⁴⁷Sc in the f7/2–p3/2 shell model with pairing and quadrupole forces, spin 5/2

⁴⁷Sc is modelled as one proton and six neutrons outside an inert ⁴⁰Ca core, in the finite basis of the orbits 0f7/2 and 1p3/2 at ε = 0 and 2.1 MeV. They interact only through isovector pairing of time-reversed states, with G = 0.3 MeV (so that a J = 0 pair in one orbit gains (j + ½)G), and the force −0.06 MeV·(r₁r₂/b²)² P₂(cos θ₁₂) between distinct nucleons, for oscillator orbitals of length b. Bound E, the lowest of the 129 levels with spin I = 5/2.

Bounds are rounded outwards (lower ones down, upper ones up). Gaps come from the printed numbers, and each set of other percentages is rounded to sum to 100%, counting any unlisted rest.

Diagonal elements of the interaction V, in MeV:
f7/2–f7/2, J = 0…7: −1.49, −0.23, −0.14, −0.01, 0.10, 0.15, 0.10, −0.14
f7/2–p3/2, J = 2…5: −0.17, 0.03, 0.24, −0.30 (T = 0) and −0.18, 0.09, 0.06, 0.14 (T = 1)
p3/2–p3/2, J = 0…3: −0.84, −0.05, 0.15, −0.05
Between J = 0 pairs in f7/2, p3/2, V ≈ [−1.49, −1.15; −1.15, −0.84].

Average over all determinants of protons (f7/2)¹, neutrons (f7/2)⁶. Pair counts times means of the unrounded V, isospin 0 then 1, are 3.375·(−0.032) + 17.625·(−0.002) for f7/2–f7/2. With Σε = 0, this centroid, taken without regard to spin, is −0.14.

H is the sum over 21 pairs of V + (ε₁ + ε₂)/6, whose lowest eigenvalues, with their (J, T), are at least −2.153 (0, 1), −0.310 (1, 0), −0.224 (2, 1) and −0.152 (3, 0). So E ≥ 21·(−2.153) ≥ −45.22. By Sasaki's bound one pair state holds at most (7 − 1)/2 = 3 pairs, so filling the multiplets gives E ≥ 9·(−2.153) + 9·(−0.310) + 3·(−0.224) ≥ −22.84.

Minimizing ⟨H⟩ over two-body density matrices that obey necessary conditions gives a lower bound. Coupled to good angular momentum, the matrix has 30 entries, with ⟨I²⟩ = 35/4 (which fixes the spin only on average) and ⟨T²⟩ ≥ 35/4. D, Q and G require ⟨O†O⟩ ≥ 0 for O = aa, a†a† and a†a, and T1 and T2 require ⟨O†O + OO†⟩ ≥ 0 for a†a†a† and a†a†a, in blocks labelled by the rank and isospin of O. Where a row's optimum clearly violates a block not yet imposed, one is named. The last row gives up isospin averaging, to fix exactly Z = 1 valence proton.
conditions | blocks, largest size | E ≥ | gap | violated eigenvalue | time
D | 12, 3 | −22.75 | 2560% | G(1, 0): −1.2 | 20 ms
DQ | 24, 3 | −22.75 | 2560% | G(1, 0): −1.2 | 30 ms
DG | 28, 4 | −5.00 | 472% | T2(9/2, 1/2): −0.056 | 40 ms
DQG | 40, 4 | −5.00 | 472% | T2(9/2, 1/2): −0.056 | 50 ms
+T1 | 58, 12 | −5.00 | 472% | T2(9/2, 1/2): −0.056 | 0.1 s
+T2 | 79, 34 | −3.88 | 340% | – | 0.3 s
+sharp Z | 86, 68 | −2.78 | 211% | – | 2 s
From above, diagonalization (886 states, 0.2 s) gives −0.99. So −2.78 ≤ E ≤ −0.99 MeV, with the lower bound from the +sharp Z row, whose own certificate isn't printed. Gaps to that upper bound are shares of 0.85 MeV, the trial state's gain below the centroid.

In the trial state, the DQG certificate's squares make up its gap of 4.01 MeV (G 62%, D 38%). Of its 16 G blocks, these matter most. Listed, from unrounded values, are the lowest eigenvalue at the DQ optimum, the MeV lost if the block is dropped, its squares' value in the trial state, and the main transitions in its leading square.
block | eigenvalue | loss | value | transitions
(3, 0) | −1.17 | 2.1 | 0.58 | 76% p3/2→p3/2, 18% f7/2→f7/2, 5% p3/2→f7/2
(5, 0) | −0.74 | 1.6 | 1.09 | 56% f7/2→f7/2, 37% p3/2→f7/2, 7% f7/2→p3/2
(7, 0) | −0.42 | 0.62 | 0.69 | 100% f7/2→f7/2
(1, 0) | −1.17 | 0.18 | 0.03 | 100% p3/2→p3/2
(4, 0) | −0.74 | 0.059 | 0.08 | 87% p3/2→f7/2, 7% f7/2→p3/2, 6% f7/2→f7/2

The orbits' occupations (uncertified), and the number of pairs in the fullest J = 0 isotriplet:
optimum | f7/2 | p3/2 | pairs
DQ | 5.13 | 1.87 | 11.51
DQG | 6.23 | 0.77 | 2.31
+T1 | 6.23 | 0.77 | 2.31
+T2 | 6.44 | 0.56 | 2.08
diagonalization | 6.78 | 0.22 | 0.85

The lowest level of each of these spins, with the same H, has these two lower bounds and upper bound:
I | DQG | +T2, proton number fixed exactly | E ≤
1/2 | −5.09 | −2.42 | −0.44
3/2 | −5.05 | −2.65 | −1.26
5/2 | −5.00 | −2.78 | −0.99
7/2 | −4.92 | −2.78 | −2.46
9/2 | −4.81 | −2.65 | −0.99
11/2 | −4.69 | −2.42 | −1.07
13/2 | −4.53 | −2.10 | −0.46
These figures can't order I = 3/2, 5/2 or 9/2 against I = 7/2. Above the I = 7/2 level, I = 11/2 lies at 0.04 to 1.71, I = 13/2 lies at 0.36 to 2.32 and I = 1/2 lies at 0.04 to 2.34 MeV. A mixture of the I = 3/2 and 7/2 trial states has the same ⟨I²⟩ as I = 5/2 and an energy of at most −1.76, so no further positivity condition could lift that spin's bound above that energy.